Boundary terms in a cluster bound for the spinless t–V model on a chain with triangles, 9-rings and five sites per cell at n = 1/2

Spinless fermions move on an infinite one-dimensional lattice with sites A, B, C, D and E in each cell. Each cell's bonds, with the far end's cell offset in brackets, are of four types:
  α: A–C, D–C(1)
  β: A–D
  γ: A–E, D–E
  δ: B–E(1), E–B(1)
Coordination numbers are 3 for A and D, 2 for B and C, and 4 for E.

  H = Σ_bonds [−t T_ij + V q_i q_j],

with T_ij = c†_i c_j + h.c. and q_i = n_i − ½. Here t = 1 and V = −1. There are n = 1/2 fermions per site, or 5/2 per cell, and e is the ground-state energy per site.

Take the cluster A0 B0 D0 E0 A1 B1 C1 D1 E1, with sites numbered 1 to 9 in that order. Sites are named by position, so B1 is site B of cell 1. Which equalities between the means of equivalent operators raise its lower bound on e most, starting from equal weights?

Bounds are rounded outwards (lower ones down, upper ones up). Gaps and percentages come from the printed numbers.

Averaging a ground state over the lattice's symmetries keeps its energy and gives equivalent terms equal means. The equivalent sites are A ~ D. So if a cluster operator h has the same total coefficient, for each type of term, as one cell of H − μ Σ q_i, then 5e = ⟨h⟩, which is at least the lowest level λ of h over all sectors of particle number. Each bound has its own best μ, and a cluster's means refer to a mixture of the lowest states of h with the right density. The cluster has the bonds α 37 57, β 13 58, γ 14 34 59 89, δ 29 46. Equal weights give
  h = −(T_29 + T_37 + T_46 + T_57) − 0.5(T_13 + T_14 + T_34 + T_58 + T_59 + T_89) − (q_2 q_9 + q_3 q_7 + q_4 q_6 + q_5 q_7) − 0.5(q_1 q_3 + q_1 q_4 + q_3 q_4 + q_5 q_8 + q_5 q_9 + q_8 q_9) − μ[0.5(q_1 + q_2 + q_3 + q_4 + q_5 + q_6 + q_8 + q_9) + q_7],
and e ≥ −0.72721 at μ ≈ 0.07. The largest sector has 126 states. Some of the means that should agree are (uncertified)
  T_14 0.442, T_34 0.313;
  q_1 q_4 −0.033, q_3 q_4 −0.016;
  q_1 −0.068, q_3 −0.029.

Upper bounds come from trial states. Uncorrelated sites, filled at random, have energy 0. A Hartree–Fock state with about equal densities on equivalent sites gives e ≤ −0.63037. Matrix-product states of bond dimension 16, 40 and 100 give e ≤ −0.63763, −0.64254 and −0.64322. A gap is the distance from a lower bound to −0.64322, relative to the energy 0.64322 gained over the uncorrelated sites.

If operators F and G are equivalent in the lattice, a multiple of F − G may be added to h, and the best one forces ⟨F⟩ = ⟨G⟩. Below, operators are averaged over the permutations generated by (1 8)(2 6)(3 5)(4 9). For the five types of operator whose means disagree most, among simple ones on up to three orbitals, imposing just the most violated relation gives
  T_14 − T_34, with mean 0.129: e ≥ −0.72480;
  q_3 T_14 − q_1 T_34, with mean 0.062: e ≥ −0.72509;
  q_3 − q_1, with mean 0.039: e ≥ −0.72692;
  q_3 q_4 − q_1 q_4, with mean 0.017: e ≥ −0.72667;
  T_12 − T_23, with mean 0.017: e ≥ −0.72719.
Each step below makes such trials and keeps the best, reoptimizing all coefficients. An arrow is a translation, and ~ another symmetry.
step | F | G | their sites | ⟨F⟩, ⟨G⟩ before | both after | lower bound | its rise as a share of the starting gap
1 | T_14 | T_34 | A0 E0 ~ D0 E0 | 0.442, 0.313 | 0.370 | −0.72480 | 2.9%
2 | q_3 T_14 | q_1 T_34 | D0 A0 E0 ~ A0 D0 E0 | −0.112, −0.141 | −0.123 | −0.72421 | 0.7%
3 | T_12 | T_23 | A0 B0 ~ B0 D0 | 0.180, 0.065 | 0.115 | −0.72274 | 1.8%
4 | q_3 | q_1 | D0 ~ A0 | −0.040, −0.055 | −0.046 | −0.72262 | 0.1%

Steps 2 and 3 bring in operators that h did not contain. Rounded to three decimals, the final certificate, at μ = −0.133, adds to h
  0.179(T_14 − T_34) + 0.242(q_3 T_14 − q_1 T_34) + 0.133(T_12 − T_23) + 0.083(q_3 − q_1).
With 0, 1, 2, … fermions the lowest levels are about −2.08, −2.83, −3.39, −3.596, −3.613, −3.613, −3.35, −2.80, −2.20, −1.42. The proved minimum gives e ≥ −3.61309/5 ≥ −0.72262.

Optimizing the weights of H's terms imposes 3 relations and gives −0.72441. Whole families add to that:
family | more relations | lower bound | share of that gap closed
+ T_ij | 1 | −0.72283 | 1.9%
+ q_k T_ij | 5 | −0.72298 | 1.8%
+ the families on up to two orbitals together | 2 | −0.72282 | 2.0%
+ the families on up to three orbitals together | 8 | −0.72256 | 2.3%
The single families' largest mismatches at the optimized weights are T_12 0.178 against T_23 0.066; q_3 T_12 −0.030 against q_1 T_23 −0.059.
The families q_i q_j and q_k q_i q_j, with two relations in all, gain next to nothing alone and have no row. The last row took 0.1 s from a warm start, and the four chosen relations reach 99% of its gain over their starting point.

The gap 0.07934 of the best bound splits among the terms of H by the difference of their uncertified means:
term | coefficient per site | mean in the bound | in the best trial state | part of the gap
T_ij on α bonds | −0.4 | 0.62346 | 0.60392 | 0.0078
q_i q_j on α bonds | −0.4 | −0.07826 | −0.07355 | −0.0019
T_ij on β bonds | −0.2 | 0.56499 | 0.51218 | 0.0106
q_i q_j on β bonds | −0.2 | −0.06099 | −0.04683 | −0.0028
T_ij on γ bonds | −0.4 | 0.35900 | 0.39748 | −0.0154
q_i q_j on γ bonds | −0.4 | −0.02026 | −0.02558 | 0.0021
T_ij on δ bonds | −0.4 | 0.84818 | 0.52418 | 0.1296
q_i q_j on δ bonds | −0.4 | −0.17772 | −0.05107 | −0.0507

Result: −0.72256 ≤ e ≤ −0.64322, a gap of 12%. The lower bound comes from adding the families on up to three orbitals together, by a separate certificate that is not shown. The best mean-field energy found, −0.63037, is too high by 0.01285 to 0.09219.